A sum of squares for a Heisenberg magnet on a strip of six triangles

Site i has spin sᵢ and spin vector Sᵢ (ħ = 1). Enclose the lowest eigenvalue E₀ of
  (a) H = 4S₁·S₂ + 4S₁·S₃ + 4S₂·S₃ + 2S₂·S₄ + 2S₃·S₄ + S₃·S₅ + 4S₄·S₅ + S₄·S₆ + 2S₅·S₆ + 2S₅·S₇ + 4S₆·S₇ + 4S₆·S₈ + 4S₇·S₈, with all spins 1/2
  (b) H = 3S₁·S₂ + 3S₁·S₃ + 2S₂·S₃ + S₂·S₄ + 3S₃·S₄ + S₃·S₅ + S₄·S₅ + S₄·S₆ + 3S₅·S₆ + S₅·S₇ + 2S₆·S₇ + 3S₆·S₈ + 3S₇·S₈, with all spins 1/2

Bounds are rounded outwards (lower ones down, upper ones up). Percentages come from the rounded numbers as printed.

(a) The aim is to write the energy as a constant plus squares A†A, whose means cannot be negative. Write [i j] for 4Sᵢ·Sⱼ. For spins ½, [i j]² = 3 − 2[i j] and [i j][j k] + [j k][i j] = 2[i k]. H is unchanged by the site permutation (1 8)(2 7)(3 6)(4 5). Average the ground state over the group that this generates, and write ≃ between operators that then have equal means. Let K = 4H ≃ 8[1 2] + 8[1 3] + 8[2 3] + 4[2 4] + 4[3 4] + 2[3 5] + 4[4 5], and take
  A₁ = 1 − [2 3] − [2 5]
    A₁² = 7 − 4[2 3] − 4[2 5] + 2[3 5]
  A₂ = 3 + [6 7] + [6 8] + [7 8]
    A₂² = 18 + 6[6 7] + 6[6 8] + 6[7 8] ≃ 18 + 6[2 3] + 6[1 3] + 6[1 2]
  A₃ = 4 + [2 4] + [3 4] + [4 5]
    A₃² = 25 + 6[2 4] + 6[3 4] + 6[4 5] + 2[2 3] + 2[2 5] + 2[3 5]
Let W = A₁² + 4A₂² + 2A₃², and compare it with the energy term by term:
operator | coefficient in W | in 3K
[1 2] | 4·6 = 24 | 24
[1 3] | 4·6 = 24 | 24
[2 3] | −4 + 4·6 + 2·2 = 24 | 24
[2 4] | 2·6 = 12 | 12
[3 4] | 2·6 = 12 | 12
[3 5] | 2 + 2·2 = 6 | 6
[4 5] | 2·6 = 12 | 12
[2 5] | −4 + 2·2 = 0 | 0
1 | 7 + 4·18 + 2·25 = 129 | 0
So 3K ≃ W − 129. As ⟨W⟩ ≥ 0, 4E₀ ≥ −43.

For an upper bound, take 2a − 4b + 5c − 2d, where a = (1,2)(3,4)(5,6)(7,8), b = (1,2)(3,7)(4,5)(6,8), c = (1,3)(2,4)(5,7)(6,8), d = (1,5)(2,3)(4,7)(6,8) are products of singlets (↑↓ − ↓↑)/√2. Between two of them, Sᵢ·Sⱼ is −3/4 or 3/4 times the overlap if their bonds link i to j in an odd or even number of steps, and otherwise 0. So
  ⟨a|H|a⟩ = (3/4)(−4 − 2 − 2 − 4) = −9
  ⟨a|b⟩ = −1/4, ⟨a|H|b⟩ = (−3/16)(−4 − 2 + 1 − 4 + 1 − 2 − 2 + 4 − 4 − 4) = 3
  ⟨a|c⟩ = 1/4, ⟨a|H|c⟩ = (3/16)(−4 − 4 + 4 − 2 − 2 − 2 − 2 + 4 − 4 − 4) = −3
  ⟨a|d⟩ = −1/8, ⟨a|H|d⟩ = (−3/32)(−4 + 4 − 4 + 2 − 2 − 1 + 4 − 1 − 2 − 2 + 4 − 4 − 4) = 15/16
  ⟨b|H|b⟩ = (3/4)(−4 − 4 − 4) = −9
  ⟨b|c⟩ = −1/4, ⟨b|H|c⟩ = (−3/16)(−4 − 4 + 4 − 2 − 2 + 1 − 4 − 2 − 4) = 51/16
  ⟨b|d⟩ = −1/4, ⟨b|H|d⟩ = (−3/16)(−4 + 4 − 4 − 2 + 2 − 1 − 4 + 2 − 4) = 33/16
  ⟨c|H|c⟩ = (3/4)(−4 − 2 − 2 − 4) = −9
  ⟨c|d⟩ = 1/4, ⟨c|H|d⟩ = (3/16)(4 − 4 − 4 − 2 + 2 + 1 + 4 − 2 − 4) = −15/16
  ⟨d|H|d⟩ = (3/4)(−4 − 4) = −6
and ⟨H⟩ = [4·(−9) − 16·3 + 20·(−3) − 8·(15/16) + 16·(−9) − 40·(51/16) + 16·(33/16) + 25·(−9) − 20·(−15/16) + 4·(−6)]/[4 − 16·(−1/4) + 20·(1/4) − 8·(−1/8) + 16 − 40·(−1/4) + 16·(−1/4) + 25 − 20·(1/4) + 4] = −10.3375.

Hence −10.75 ≤ E₀ ≤ −10.3375, a gap of 4.0% of the trial energy's depth below the spectrum's mean (at 0). Numerically (uncertified) E₀ ≈ −10.4730, so the lower bound has 67% of the slack.

(b) Average as before. Let K = 4H ≃ 6[1 2] + 6[1 3] + 4[2 3] + 2[2 4] + 6[3 4] + 2[3 5] + [4 5], and take
  A₁ = 4[2 3] + 2[2 4] − [2 5] − 2[2 6]
    A₁² = 75 − 32[2 3] + 16[3 4] − 8[3 5] − 16[3 6] − 8[2 4] − 4[4 5] − 8[4 6] − 2[2 5] + 4[5 6] − 8[2 6] ≃ 75 − 32[2 3] + 20[3 4] − 16[3 5] − 16[3 6] − 8[2 4] − 4[4 5] − 2[2 5] − 8[2 6]
  A₂ = 3 + [6 7] + [6 8] + [7 8]
    A₂² = 18 + 6[6 7] + 6[6 8] + 6[7 8] ≃ 18 + 6[2 3] + 6[1 3] + 6[1 2]
  A₃ = 13 + 2[2 4] + 4[3 4] + [4 5] + 2[4 6]
    A₃² = 244 + 44[2 4] + 72[3 4] + 24[4 5] + 44[4 6] + 16[2 3] + 4[2 5] + 8[2 6] + 8[3 5] + 16[3 6] + 4[5 6] ≃ 244 + 44[2 4] + 76[3 4] + 24[4 5] + 52[3 5] + 16[2 3] + 4[2 5] + 8[2 6] + 16[3 6]
Let W = A₁² + 18A₂² + A₃²:
operator | in W | in 18K
[1 2] | 18·6 = 108 | 108
[1 3] | 18·6 = 108 | 108
[2 3] | −32 + 18·6 + 16 = 92 | 72
[2 4] | −8 + 44 = 36 | 36
[3 4] | 20 + 76 = 96 | 108
[3 5] | −16 + 52 = 36 | 36
[4 5] | −4 + 24 = 20 | 18
[3 6] | −16 + 16 = 0 | 0
[2 5] | −2 + 4 = 2 | 0
[2 6] | −8 + 8 = 0 | 0
1 | 75 + 18·18 + 244 = 643 | 0
So 18K ≃ W − 643 − 20[2 3] + 12[3 4] − 2[4 5] − 2[2 5]. As ⟨W⟩ ≥ 0 and each bracket is −3 or 1, 4E₀ ≥ (−643 − 20 − 36 − 2 − 2)/18 = −703/18 ≥ −39.0556.

For an upper bound, take 2a + b + c, where a = (1,2)(3,4)(5,6)(7,8), b = (1,2)(3,4)(5,7)(6,8), c = (1,3)(2,4)(5,6)(7,8). So
  ⟨a|H|a⟩ = (3/4)(−3 − 3 − 3 − 3) = −9
  ⟨a|b⟩ = 1/2, ⟨a|H|b⟩ = (3/8)(−3 − 3 − 3 − 1 + 2 − 3 − 3) = −21/4
  ⟨a|c⟩ = 1/2, ⟨a|H|c⟩ = (3/8)(−3 − 3 + 2 − 1 − 3 − 3 − 3) = −21/4
  ⟨b|H|b⟩ = (3/4)(−3 − 3 − 1 − 3) = −15/2
  ⟨b|c⟩ = 1/4, ⟨b|H|c⟩ = (3/16)(−3 − 3 + 2 − 1 − 3 − 3 − 1 + 2 − 3 − 3) = −3
  ⟨c|H|c⟩ = (3/4)(−3 − 1 − 3 − 3) = −15/2
and ⟨H⟩ = [4·(−9) + 4·(−21/4) + 4·(−21/4) − 15/2 + 2·(−3) − 15/2]/[4 + 4·(1/2) + 4·(1/2) + 1 + 2·(1/4) + 1] = −66/7 ≤ −9.4285.

Hence −9.7639 ≤ E₀ ≤ −9.4285, a gap of 3.6% of the trial energy's depth below the spectrum's mean (at 0). Numerically E₀ ≈ −9.5017, so the lower bound has 78% of the slack.